Consistent marginals for a spin-½ chain of period two with XZX, YXY, XX and X terms

Each cell n ∈ ℤ has two spins ½, with Pauli matrices (Xₙ, Yₙ, Zₙ) and (X′ₙ, Y′ₙ, Z′ₙ), and

H = Σₙ [−X′ₙZₙ₊₁X′ₙ₊₁ + Y′ₙXₙ₊₁Y′ₙ₊₁ + 0.5 (XₙX′ₙ + X′ₙ)].

Bound the ground-state energy per cell, e, by requiring a cluster's density matrix to look translation invariant.

Gaps and percentages come from the printed, rounded numbers, unless stated otherwise.

On the consecutive sites 1, 1′, 2, 2′ (written 1…2′), sharing each term equally among its copies gives

K = −X′₁Z₂X′₂ + Y′₁X₂Y′₂ + (1/4) (X₁X′₁ + X₂X′₂ + X′₁ + X′₂),

whose translates add up to H. The lowest of the 16 levels of K is −2.0423. The lowest is a root of 4λ⁴ − 21λ² + 18. So e ≥ −2.043 (bounds are verified and rounded outwards). Averaged over translations, the true state has the same reduced density matrix (marginal) on sites 1, 1′ and on 2, 2′, and minimizing ⟨K⟩ under that condition raises the bound to −1.863. To see what matters, each row below requires one more operator to have the same mean on all its copies in the cluster. Each was picked for its gain and simplicity, from up to 13 tried at that step. Any last rows that gained almost nothing are left out.

operator | copies' means in the previous optimal density matrix | e ≥ | part of the full gain so far | lost if only this row is dropped (from unrounded values)
XₙX′ₙ | −0.87, −0.21 | −1.903 | 78% | under 0.1%
ZₙX′ₙ | 0.00, −0.89 | −1.878 | 92% | 22%
X′ₙ | −0.789, −0.864 | −1.863 | 100% | 8%

The multipliers of these conditions add terms that cancel between translates. Rounded, they give the certificate

K′ = −X′₁Z₂X′₂ + Y′₁X₂Y′₂ + 0.2 X₁X′₁ + 0.3 X₂X′₂ + 0.5 X′₁ + 0.4 Z₁X′₁ − 0.4 Z₂X′₂.

The lowest of the 16 levels of K′ is −1.8656. So e ≥ −1.866. The last row's −1.863 uses the multipliers before rounding, in a separate certificate.

On sites 1′…3′, equal shares give −1.8222, and equal marginals on 1′, 2, 2′ and on 2′, 3, 3′ give −1.7713.

operator | copies' means in the previous optimal density matrix | e ≥ | part of the full gain so far | lost if only this row is dropped (from unrounded values)
X′ₙZₙ₊₁ | −0.89, −0.75 | −1.8143 | 16% | 60%
X′ₙZₙ₊₁X′ₙ₊₁ | 0.72, 0.80 | −1.8062 | 31% | 4%
X′ₙ | −0.89, −0.80, −0.89 | −1.7947 | 54% | 64%
ZₙX′ₙ | −0.71, −0.88 | −1.7739 | 95% | 26%
Y′ₙY′ₙ₊₁ | −0.21, −0.12 | −1.7724 | 98% | 3%

Rounded, the multipliers of these conditions give

K″ = −0.6 X′₁Z₂X′₂ − 0.4 X′₂Z₃X′₃ + 0.5 Y′₁X₂Y′₂ + 0.5 Y′₂X₃Y′₃ + 0.25 X₂X′₂ + 0.25 X₃X′₃ − 0.05 X′₁ + 0.65 X′₂ − 0.1 X′₃ − 0.3 X′₁Z₂ + 0.3 X′₂Z₃ + 0.2 Z₂X′₂ − 0.2 Z₃X′₃ − 0.05 Y′₁Y′₂ + 0.05 Y′₂Y′₃.

The lowest of the 32 levels of K″ is −1.7739. So e ≥ −1.7739. The last row's −1.7724 uses the multipliers before rounding, and the full −1.7713 uses all the conditions, in separate certificates.

Matrix-product states of bond dimension χ give e ≤ −1.7440 (χ = 2) and −1.7467 (χ = 4 to 32). The best product state found has −1.6180, so the correlation energy is about 0.1287. The table's three lower bounds impose no condition, equal means for the terms of H, and equal marginals. The gap from the third to −1.7467 is given relative to the correlation energy.

best cluster tried of each length | states | no condition | terms of H | marginals | gap | time
1′, 2, 2′ | 8 | −1.903 | −1.903 | −1.903 | 121% | 0.3 s
1…2′ | 16 | −2.043 | −1.903 | −1.863 | 90% | 0.01 s
1′…3′ | 32 | −1.8222 | −1.816 | −1.7713 | 19% | 0.02 s
1…3′ | 64 | −1.909 | −1.816 | −1.765 | 14% | 0.04 s
1′…4′ | 128 | −1.792 | −1.774 | −1.7495 | 2.2% | 0.3 s
1…4′ | 256 | −1.858 | −1.774 | −1.74901 | 1.8% | 3 s

Hence −1.74901 ≤ e ≤ −1.7467. The lower bound comes from the marginals on sites 1…4′, by a separate certificate that is not printed. On sites 1…4′, operators outside H close 92% of the gap left at −1.774.

uncertified mean | optimum on 4 spins | on 8 | trial state
X′ₙZₙ₊₁X′ₙ₊₁ | 0.766 | 0.791 | 0.797
Y′ₙXₙ₊₁Y′ₙ₊₁ | −0.474 | −0.282 | −0.271
XₙX′ₙ | −0.428 | −0.434 | −0.432
X′ₙ | −0.816 | −0.919 | −0.926
ZₙX′ₙ | −0.749 | −0.837 | −0.847

The optimum has entropy under 0.01 bits on sites 1…2′ but 0.55 on 1, 1′, a drop that no translation-invariant state can have. On 1…4′ the drop is 0.31 bits.

With coefficient g on O = X′ₙ, equal marginals within sites 1′…4′ and freshly optimized trial states with χ ≤ 16 give:

g | e ≥ | e ≤ | product state | gap | ⟨O⟩ at the optimum | in the trial state
0.25 | −1.5267 | −1.5193 | −1.3680 | 4.9% | −0.851 | −0.889
0.5 | −1.7495 | −1.7467 | −1.6180 | 2.2% | −0.917 | −0.926
0.75 | −1.9823 | −1.9808 | −1.8680 | 1.3% | −0.942 | −0.945
1 | −2.21955 | −2.21874 | −2.11803 | 0.80% | −0.956 | −0.957
1.5 | −2.70164 | −2.70128 | −2.61803 | 0.43% | −0.971 | −0.971